Ising model on the rock-salt lattice, with J₁, W and h

The infinite rock-salt lattice consists of the integer points (x, y, z), of type A where x + y + z is even and B where it is odd, with metric R² = x² + y² + z². Each site has a spin σ = ±1, and H = Σ J σᵢσⱼ + Σ W σᵢσⱼσₖ − Σ h σᵢ, counting each pair once, with couplings labelled by symmetry class. W acts on every image of the right triangle (0,0,0), (1,0,0), (1,1,0) (6 per site).

class | R² | example | pairs per site
1 | 1 | (0,0,0) to (1,0,0), A–B | 3

Bound the ground-state energy per site, E₀, for (J₁, W, h) = (5, 1, 38), (−2, 1, 7) and (−4, 1, 1).

With spatial averages M = ⟨σ⟩, C = ⟨σᵢσⱼ⟩ and T = ⟨σᵢσⱼσₖ⟩, the energy per site is E = 3J₁C₁ + 6WT − (1/2)hM_A − (1/2)hM_B. An inequality that holds in every state of a small cluster can be averaged over all the cluster's symmetry images. That makes it a linear constraint on these moments in any configuration, periodic or not. Below, a, b, c, … are the values on a cluster's sites, in order, and brackets give the classes of their pairs. Each step adds a constraint that the last optimum violates, and minimizes E again. The steps were picked from a wider search, with the final certificate known.

For (5, 1, 38), E = −19M_A − 19M_B + 15C₁ + 6T. Term by term, E ≥ −59 at the moments (M_A, M_B, C₁, T) = (1, 1, −1, −1).
On the pair a (0,0,0), b (1,0,0) [types AB; in class 1], L₁ = ⟨(1−a)(1−b)⟩ = 1 − M_A − M_B + C₁ ≥ 0. It was −2 at the last optimum; now linear programming gives E ≥ −29 at (1, 1, 1, −1).
On the right triangle a (0,0,0), b (1,0,0), c (1,1,0) [types ABA], add these lines, whose means follow the arrows:
  −(a + c) → −2M_A
  −(ab + bc) → −2C₁
  2abc → 2T
Over 2³ states the least sum is −2, so L₂ = 1 − M_A − C₁ + T ≥ 0. It was −2; now E ≥ −25 at (0, 1, 0, −1).
On the tetrahedron a (0,0,0), b (1,0,0), c (1,1,0), d (1,0,1) [types ABAA], add:
  −b → −M_B
  abc + abd + bcd → 3T
Over 2⁴ states the least sum is −2, so L₃ = 2 − M_B + 3T ≥ 0. It was −2; now E ≥ −67/3 at (1/3, 1, 1/3, −1/3).
On a (0,0,0), b (1,0,0), c (0,1,0), d (1,1,0), e (1,0,1), f (0,1,1) [types ABBAAA], add:
  −2(e + f) → −4M_A
  −3(b + c) → −6M_B
  −2(ab + ac + bd + cd) → −8C₁
  2ef − 2ad → 0, in a further class 2, with R² = 2
  3(abd + acd) + 2(abe + acf + bde + cdf) → 14T
Over 2⁶ states the least sum is −12, so L₄ = 6 − 2M_A − 3M_B − 4C₁ + 7T ≥ 0. It was −4/3; now E ≥ −22 at (1/2, 1/2, 0, −1/2).
The certificate is E + 22 = (69/4)L₁ + (5/4)L₂ + L₃ + (1/4)L₄, in which no term is negative. From above, a search of periodic cells suggests σ = −1 only at (0,0,0), (1,1,1), with periods (2,0,0), (0,2,0), (0,0,2) (8-site cell). Per cell 12 of 24 pairs are antiparallel, which matches the optimum, so E₀ = −22.
Relative to the ordering energy (a uniformly random configuration’s energy minus this one’s), 22, the gap went 168%, 32%, 14%, 1.5%, 0, and dropping one constraint reopens it to 150% (L₁), 3.2% (L₂), 4.5% (L₃) or 1.5% (L₄). For general couplings the multipliers are (6J₁ − 6W + 3h)/8 on L₁, (6J₁ + 18W − h)/8 on L₂, (6J₁ + 12W − h)/4 on L₃ and (h − 6J₁ − 6W)/8 on L₄. Varying h alone, the proof holds for 36 ≤ h ≤ 42. Below 36 the structure is beaten by σ = +1 on type A and σ = −1 on type B, with moments (1, −1, −1, −1). Above 42 it is beaten by σ = −1 only at (0,0,0), with periods (2,0,0), (0,2,0), (0,0,2) (8-site cell), with moments (1/2, 1, 1/2, 0).

For (−2, 1, 7), E = −(7/2)M_A − (7/2)M_B − 6C₁ + 6T. With L₁ to L₄, E ≥ −9 at (1/5, 1, 1, 1/5).
On the sites of L₁, L₅ = ⟨(1+a)(1−b)⟩ = 1 + M_A − M_B − C₁ ≥ 0. It was −4/5; now E ≥ −33/4 at (1/2, 1, 1/2, 0).
The certificate is E + 33/4 = (61/16)L₂ + (5/16)L₄ + (15/16)L₅ + (13/8)(1 − M_B). Take σ = −1 only at (0,0,0), with periods (2,0,0), (0,2,0), (0,0,2) (8-site cell). Per cell 6 of 24 pairs are antiparallel, which matches the optimum, so E₀ = −33/4.
Relative to the ordering energy, 33/4, the gap went 9.1%, 0, and dropping one constraint reopens it to 26% (L₂), 5.1% (L₄) or 9.1% (L₅). The simpler choice of σ = +1 everywhere has moments (1, 1, 1, 1), so the certificate's nonzero term is L₄ = 4, and it lies (5/16)·4 = 5/4 above the lower bound.

For (−4, 1, 1), E = −(1/2)M_A − (1/2)M_B − 12C₁ + 6T. With L₁ to L₅, E ≥ −17 at (−1, −1, 1, −1).
The certificate is E + 17 = L₂ + (1/2)L₅ + (21/2)(1 − C₁) + 5(1 + T). Take σ = −1 everywhere. Per cell 0 of 6 pairs are antiparallel, which matches the optimum, so E₀ = −17.
As M_A = −1 − L₂ + (1 − C₁) + (1 + T), and M_A ≥ −1 always, any configuration within ε of E₀ has −1 ≤ M_A ≤ −1 + (1/5)ε.

The searches whose results were kept took 0.9 s.